Pair binding on a seven-site cluster with 14 bonds in the repulsive Hubbard model, over a range of U

The seven sites have one orbital each, and the 14 bonds are 1–2–…–7, 1–3, 1–4, 1–5, 1–6, 1–7, 2–7, 3–6 and 4–7. The Hamiltonian is H = −t Σ hᵢⱼ + U Σ nᵢ↑nᵢ↓, where hᵢⱼ = Σσ (c†ᵢσ cⱼσ + h.c.) hops along a bond. Here t = 1, so energies are in units of t.

E(N) is the lowest energy of this finite model with N electrons, and Δ = E(6) + E(4) − 2E(5) is negative when a pair binds. What is its sign throughout 3 ≤ U ≤ 6?

Lower bounds are rounded down, intervals where Δ's sign is proved are rounded inwards, and those that contain a change of sign outwards. Percentages come from the printed intervals.

The one-electron levels are −4.156, −0.732, 0 (twice), 0.631, 1.525 and 2.732, so five free electrons leave an open shell, with one in the two orbitals at 0. Values on a grid prove nothing in between, but each E is a minimum of functions linear in U, and so is concave. It therefore lies above the chord through any two lower bounds, between their points, and below the straight line ⟨H(U)⟩ of any one trial state, whose slope is that state's number of doubly occupied sites. The lower bounds below come from verified Cholesky factorizations (the numbers of multiplets are 441 for N = 4, 735 for N = 5 and 1225 for N = 6; 1.7 s in all), and the lines from the lowest state at each point, rounded upwards.

U | E(4) ≥ | line above E(4) | E(5) ≥ | line above E(5) | E(6) ≥ | line above E(6)
3 | −8.3149 | −9.2996 + 0.3283U | −7.8499 | −9.1792 + 0.4432U | −7.4242 | −9.0465 + 0.5409U
4 | −8.0225 | −9.0623 + 0.26U | −7.4537 | −8.8681 + 0.3537U | −6.9384 | −8.6834 + 0.4363U
5 | −7.7891 | −8.836 + 0.2095U | −7.1529 | −8.3516 + 0.2398U | −6.5425 | −8.3382 + 0.3592U
5.4 | −7.7087 | −8.7507 + 0.193U | −7.0602 | −8.2674 + 0.2236U | −6.4040 | −8.2068 + 0.3339U
6 | −7.5995 | −8.6287 + 0.1716U | −6.9328 | −8.1419 + 0.2016U | −6.2139 | −8.0173 + 0.3006U

The lines above the mean of E(4) and E(6) from U = 4 and 5 meet at U ≈ 4.47884, at a height of −7.3135. The rival chord, under E(5), is at −7.3097 there and clears both ends too, so Δ < 0 on that whole interval. Between U = 5 and 5.4, the chord under E(5) minus the line −8.5871 + 0.28435U above the mean of E(4) and E(6) goes from 0.01245 to −0.00859, which gives Δ < 0 from 5 up to 5.236. Between U = 5.4 and 5, the chord under the mean of E(4) and E(6) minus the line −8.2674 + 0.2236U above E(5) goes from 0.00361 to −0.0164, which gives Δ > 0 from 5.4 down to 5.33. The points were chosen one at a time, each near the middle of a long stretch that was still open. Using every interval's chords and the lines from its two ends, they decide this much:

point added | proved | share of the range left open
3 and 6 | Δ < 0 on (3, 3.15); Δ > 0 on (5.79, 6) | 88%
4 | Δ < 0 on (3, 4.3); Δ > 0 on (5.7, 6) | 47%
5 | Δ < 0 on (3, 5.19); Δ > 0 on (5.56, 6) | 12%
5.4 | Δ < 0 on (3, 5.27); Δ > 0 on (5.33, 6) | 2.0%

Δ changes sign somewhere in 5.27 ≤ U ≤ 5.33. Repulsion alone thus binds a pair here: at U = 4, two copies of the cluster gain at least 0.0531 (in units of t) by holding 4 and 6 electrons instead of 5 each.